Delsarte–Yudin and Cohn–Woo three-point bounds for 43 particles on the sphere S³ with the Riesz repulsion 1/√r

N = 43 classical particles lie on the unit sphere in ℝ⁴, and r is the chord between two. The energy E sums 1/√r over all 903 pairs, and E₀ is its minimum.

Bounds are rounded outwards (lower ones down, upper ones up). The percentages that pairs and triples leave or close come from the printed bounds, and shares of the slack are rounded so that they add up.

With t = x·y = 1 − r²/2, a pair has f(t) = 1/(2 − 2t)^(1/4). The zonal polynomials of S³ are P₁ = t, P₂ = (4t² − 1)/3, P₃ = 2t³ − t, P₄ = (16t⁴ − 12t² + 1)/5, P₅ = (16t⁵ − 16t³ + 3t)/3, P₆ = (64t⁶ − 80t⁴ + 24t² − 1)/7, P₇ = 16t⁷ − 24t⁵ + 10t³ − t, … By the addition theorem, each structure factor S_k = 1 + (2/43) Σ_pairs P_k(t) is a sum of squares. For h = Σ c_k P_k,
E = 924.5 c₀ − 21.5 h(1) + Σ_pairs (f − h) + 21.5 Σ_(k≥1) c_k S_k,
so E₀ ≥ 924.5 c₀ − 21.5 h(1) if h ≤ f and c₁, c₂, … ≥ 0.

Where should h touch f? The uniform moments are ⟨t^j⟩ = 0, 1/4, 0, 1/8, 0, 5/64, 0, 7/128, … If S₁ to S_m vanished, a particle's 42 partners would have Σ t^j = 43⟨t^j⟩ − 1 = −1, 39/4, −1, 35/8, −1, 151/64, −1, 173/128, … up to j = m. Rule m, the Gauss or Radau quadrature for these sums, puts w partners at each root t of a polynomial. As f's derivatives are nonnegative, its Hermite interpolant there is an h ≤ f. Each has c_k ≥ 0, and proves E₀ ≥ 21.5 Σ w f. The last column is the rule's own 1 + Σ w P_(m+1)(t), which no real configuration can make negative. All entries are calculated from the unrounded t and w.
m | polynomial | t (w) | f(t) | lower bound | S_(m+1)
1 | 42t + 1 | −0.024 (42) | 0.8360 | 754.8 | −13
2 | (t + 1)(164t − 35) | −1 (8.21), 0.213 (33.79) | 0.7071, 0.8929 | 773.4 | −14
3 | 152t² + 12t − 35 | −0.521 (20.32), 0.442 (21.68) | 0.7572, 0.9729 | 784.32 | −6.6
4 | (t + 1)(210t² − 46t − 35) | −1 (2.82), −0.313 (22.51), 0.532 (16.67) | 0.7071, 0.7855, 1.017 | 787.44 | −6.3
5 | 58t³ + 12t² − 25t − 2 | −0.732 (9.51), −0.078 (20.01), 0.603 (12.48) | 0.7330, 0.8252, 1.059 | 789.125 | −2.8
6 | (t + 1)(368t³ − 18t² − 138t + 3) | −1 (1.14), −0.599 (11.92), 0.022 (17.94), 0.627 (11) | 0.7071, 0.7477, 0.8455, 1.076 | 789.512 | −0.88
7 | 208t⁴ + 160t³ − 96t² − 60t + 3 | −0.909 (2.49), −0.538 (11.71), 0.047 (17.07), 0.631 (10.73) | 0.7154, 0.7551, 0.8510, 1.079 | 789.559 | 4.4
At m = 8, the rule has a root outside (−1, 1). Rule 7 has S₉ = 3.8, S₁₀ = −2.6, S₁₁ = 0.19, S₁₂ = 1.4, S₁₃ = 0.74. Imposing S_k ≥ 0 up to k = 24 gives 789.577.

For an explicit h of degree 6, round the nodes to −1, −0.6, −0.6, 0, 0, 0.6, 0.6 (doubled where h is tangent). Calculated unrounded and shown to 6 decimals, f's divided differences are
order 0: 0.707107, 0.747674, 0.747674, 0.840896, 0.840896, 1.057371, 1.057371
order 1: 0.101419, 0.116824, 0.15537, 0.210224, 0.360791, 0.660857
order 2: 0.038513, 0.064243, 0.091423, 0.250946, 0.500109
order 3: 0.02573, 0.0453, 0.132935, 0.415273
order 4: 0.01957, 0.073029, 0.235282
order 5: 0.033412, 0.135211
order 6: 0.063624
h = 0.707107 + 0.101419(t + 1) + 0.038513(t + 1)(t + 0.6) + 0.02573(t + 1)(t + 0.6)² + 0.01957(t + 1)(t + 0.6)²t + 0.033412(t + 1)(t + 0.6)²t² + 0.063624(t + 1)(t + 0.6)²t²(t − 0.6)
= 0.840896 + 0.210224t + 0.123934t² + 0.084259t³ + 0.108346t⁴ + 0.135211t⁵ + 0.063624t⁶
= 0.890394 + 0.294607 P₁ + 0.180737 P₂ + 0.109735 P₃ + 0.058711 P₄ + 0.025352 P₅ + 0.006959 P₆.
Here f − h = (t + 1)(t + 0.6)²t²(t − 0.6)² f⁽⁷⁾(ξ)/5040 ≥ 0, h(1) = 1.566495 and E₀ ≥ 789.48.

Could real particles follow rule 7? Call its shells A, B, C, D. The polynomials ℓ_a = Σ ℓ_ak P_k that are 1 on shell a and 0 on the others are 0.0348 − 0.303 P₁ + 0.1918 P₂ − 0.9179 P₃, 0.3341 − 0.3393 P₁ + 0.6847 P₂ + 1.9746 P₃, 0.3196 − 0.235 P₁ − 1.8763 P₂ − 1.5329 P₃, 0.3115 + 0.8772 P₁ + 0.9998 P₂ + 0.4761 P₃. Sums of their products would be uniform averages, so a pair in shell c, at t, would carry 43 Σ ℓ_ak ℓ_bk P_k(t)/n_k − ℓ_a(1)δ_bc − ℓ_b(1)δ_ac triangles with the other sides a and b, where n_k = 1, 4, 9, 16 counts harmonics. The table uses the unrounded t and ℓ, and takes each triangle on one of its sides.
ab on c | Gram determinant | count
AA on A | −2.976 | −0.06
AB on A | −1.829 | 0.204
AC on A | −0.576 | −0.448
AD on A | −0.007 | 1.795
BB on A | −0.931 | −0.803
BC on A | −0.071 | 3.914
BD on A | 0.104 | 8.397
CC on A | 0.166 | 13.025
CD on A | −0.279 | 0.578
DD on A | −1.343 | −0.04
BB on B | −0.18 | 1.317
BC on B | 0.446 | 5.289
BD on B | 0.388 | 4.276
CC on B | 0.704 | 6.391
CD on B | 0.279 | 4.557
DD on B | −0.513 | 0.11
CC on C | 0.994 | 5.219
CD on C | 0.601 | 4.566
DD on C | 0.24 | 2.953
DD on D | 0.309 | 4.921
The count is negative for AA on A, AC on A, BB on A and DD on A. The count is positive, although a negative determinant forbids the triangle, for AB on A, AD on A, BC on A, CD on A, BB on B and DD on B.

For three distinct particles x, y, z let u = x·y, v = x·z, p = y·z − uv and q = (1 − u²)(1 − v²). The zonal polynomials of the azimuths about x become Q₀ = 1, Q₁ = p, Q₂ = (3p² − q)/2, Q₃ = (5p³ − 3pq)/2, Q₄ = (35p⁴ − 30p²q + 3q²)/8, Q₅ = (63p⁵ − 70p³q + 15pq²)/8, … Averaged over triples, M_k[i, j] = 41⟨u^i v^j Q_k⟩ + ⟨u^(i+j) (1 − u²)^k⟩ is positive semidefinite, by the same addition theorem, and the Gram determinant requires q ≥ p². A semidefinite program adds this up to total degree D, and interval arithmetic verifies its bound.
D | moments | nearest shells t (w) with w > 0.06, uncertified | lower bound | seconds
14 | 146 | …, −0.5 (2.8), −0.15 (6.8), 0.1 (12.3), 0.62 (2.6), 0.64 (8) | 789.5799 | 3.7
16 | 203 | …, −0.11 (8.6), 0.11 (9.4), 0.25 (1.3), 0.63 (8.8), 0.66 (1.5) | 789.5946 | 12

The best of 1000 numerical descents has, numerically, 11 kinds of site, with t from −1 to 0.679. Its verified energy gives 789.5946 ≤ E₀ ≤ 789.6799. Random positions average 812.07, so the correlation energy (the amount that the upper bound saves) is 22.39. Pairs alone leave 0.46% of the correlation energy. Triples close 2.8% of that at D = 14 and 17.1% at D = 16, leaving 0.38%.

At D = 16 the gain over pairs (uncertified) falls to 94% without q ≥ p², 28% without M₁, 59% without M₂, 63% without M₃ and 92% without M₅. It stays above 95% without any one of M₀ and M₄. These tests don't cover the other constraints. S₁ to S₁₀ are 0, 0, 0, 0.00015, 0, 0.00097, 0.053, 5.3, 0.86, 0.41 in the relaxed optimum (where 0 means under 10⁻⁴) and 0, 7.2×10⁻⁸, 7.2×10⁻⁵, 0.016, 0.0010, 0.043, 0.30, 5.0, 0.34, 0.89 in the trial. On the trial, the certificate's slack comes from penalized triangles (53%), M₂ (24%), M₄ (8%), M₃ (7%) and smaller terms (8%). No pair's slack can exceed the gap, so interval bounds on it show that a ground state has every r ≥ 0.32.